Local energies of the spin-1 Ising chain of linked triangles with a field along x

Each cell n ∈ ℤ has spins aₙ, bₙ and cₙ of length 1 (ħ = 1), and

H = Σₙ [aᶻₙbᶻₙ + bᶻₙcᶻₙ + aᶻₙcᶻₙ + 0.25 cᶻₙaᶻₙ₊₁ − aˣₙ − bˣₙ − cˣₙ].

Bound the ground-state energy per cell, e, by Barta's inequality with Jastrow functions.

Bounds are rounded outwards (lower ones down, upper ones and ⟨H⟩ up), but a fraction's decimal after ≈ is rounded to the nearest. Gaps come from the printed bounds.

No off-diagonal element in the z basis is positive. The ground state is then nonnegative, so for any ψ > 0, e is an average of the local energy Hψ/ψ per cell over configurations, and at least its minimum. For spins of length s and z component m, put ψ = φ Π √binomial(2s, s + m). A step from m to m ± 1 then contributes s ∓ m in place of a square root. A pattern lists the sites in the order a₁, b₁, c₁, a₂, … and repeats. In patterns, +, 0 and − are m = 1, 0 and −1.

For φ = 1 the local energy is 0.25 on +++, −2 on ++0, −4.25 on ++−, −1.75 on +0+, −3.75 on +−+ and −4 on +−0, and a search of all patterns finds nothing lower than −4.25.

For φ = Πₙ u^((aᶻₙ)² + (cᶻₙ)²) v^((bᶻₙ)²), lowering aᶻₙ multiplies φ by u^(−2aᶻₙ + 1); lowering bᶻₙ, by v^(−2bᶻₙ + 1); lowering cᶻₙ, by u^(−2cᶻₙ + 1) (with the values before the move).

pattern | local energy | at u = 4/3, v = 5/4
+++ | 3.25 − 2u⁻¹ − v⁻¹ | 0.9500
++0 | 1 − u⁻¹ − v⁻¹ − u | −1.8833
++− | −1.25 − 2u⁻¹ − v⁻¹ | −3.5500
+0+ | 1.25 − 2u⁻¹ − v | −1.5000
+0− | −1.25 − 2u⁻¹ − v | −4.0000
000 | −v − 2u | −3.9167
+−00+− | −1.125 − u⁻¹ − v⁻¹ − u | −4.0083

Each piece of the local energy depends on at most three consecutive spins, so a configuration is a path through overlapping words, and the lowest is a cycle. The table shows a few, including the lowest from a search of them all, the pattern +−00+−, so e ≥ −481/120 ≈ −4.0083.

For φ = Πₙ u^((aᶻₙ)² + (cᶻₙ)²) v^(aᶻₙbᶻₙ + bᶻₙcᶻₙ) w^((bᶻₙ)²) t^(cᶻₙaᶻₙ₊₁), lowering aᶻₙ multiplies φ by u^(−2aᶻₙ + 1) v^(−bᶻₙ) t^(−cᶻₙ₋₁); lowering bᶻₙ, by v^(−aᶻₙ − cᶻₙ) w^(−2bᶻₙ + 1); lowering cᶻₙ, by u^(−2cᶻₙ + 1) v^(−bᶻₙ) t^(−aᶻₙ₊₁).

pattern | local energy | at u = 14/11, v = 11/15, w = 16/15, t = 7/8
+++ | 3.25 − 2u⁻¹v⁻¹t⁻¹ − v⁻²w⁻¹ | −0.9423
++0 | 1 − u⁻¹v⁻¹ − v⁻¹w⁻¹ − 0.5(uv⁻¹t⁻¹ + uvt) | −2.7499
++− | −1.25 − u⁻¹v⁻¹t − u⁻¹vt − w⁻¹ | −3.6292
+0+ | 1.25 − 2u⁻¹t⁻¹ − 0.5(v⁻²w + v²w) | −1.8245
+0− | −1.25 − 2u⁻¹t − w | −3.6917
000 | −w − 2u | −3.6121

With words of three spins, the search finds no cycle below the pattern +0−, so e ≥ −443/120 ≈ −3.6917.

A matrix-product state of bond dimension 16 gives e ≤ −3.2948. Each row below optimizes one factor for every product of z components of its type and of even degree. Distances count places in the order above. The factors printed above were simplified, so a row of the same type can do better. A gap is the distance to −3.2948 as a fraction of |e| ≈ 3.2948.

products | factors | e ≥ | gap | some lowest patterns | ⟨H⟩ in ψ | time
one site | 3 | −4.002 | 21% | 000, −0+, 0−+−+0 | −2.879 | 0.01 s
pairs, distance ≤ 1 | 6 | −3.689 | 12% | −0+, +0−0−+−+0, +−0−0+0+− | −3.160 | 0.01 s
pairs, distance ≤ 2 | 9 | −3.368 | 2.2% | +++, +0−, −0+ | −3.29229 | 0.05 s
pairs, distance ≤ 3 | 12 | −3.338 | 1.3% | +−0, 0+−, ++0+0−0−− | −3.29435 | 0.1 s
pairs, distance ≤ 4 | 15 | −3.333 | 1.2% | +00+0−0+−, +00+0−00−, +0−00−+−0 | not computed | 1 s
degree ≤ 4, distance ≤ 1 | 9 | −3.674 | 12% | +0−, 000, −0+ | −3.160 | 0.05 s
degree ≤ 4, distance ≤ 2 | 24 | −3.344 | 1.5% | +0−, 00+, −+− | −3.2931 | 0.3 s

So local energies and that state give −3.333 ≤ e ≤ −3.2948. The lower bound comes from the optimized factors of the row “pairs, distance ≤ 4”, by a separate certificate that is not printed. For comparison, locally translation-invariant density matrices on four spins give e ≥ −3.311 (0.06 s), a gap of 0.0162, which is 2.4 times narrower than the 0.0382 of local energies. Altogether, with those density matrices, −3.311 ≤ e ≤ −3.2948.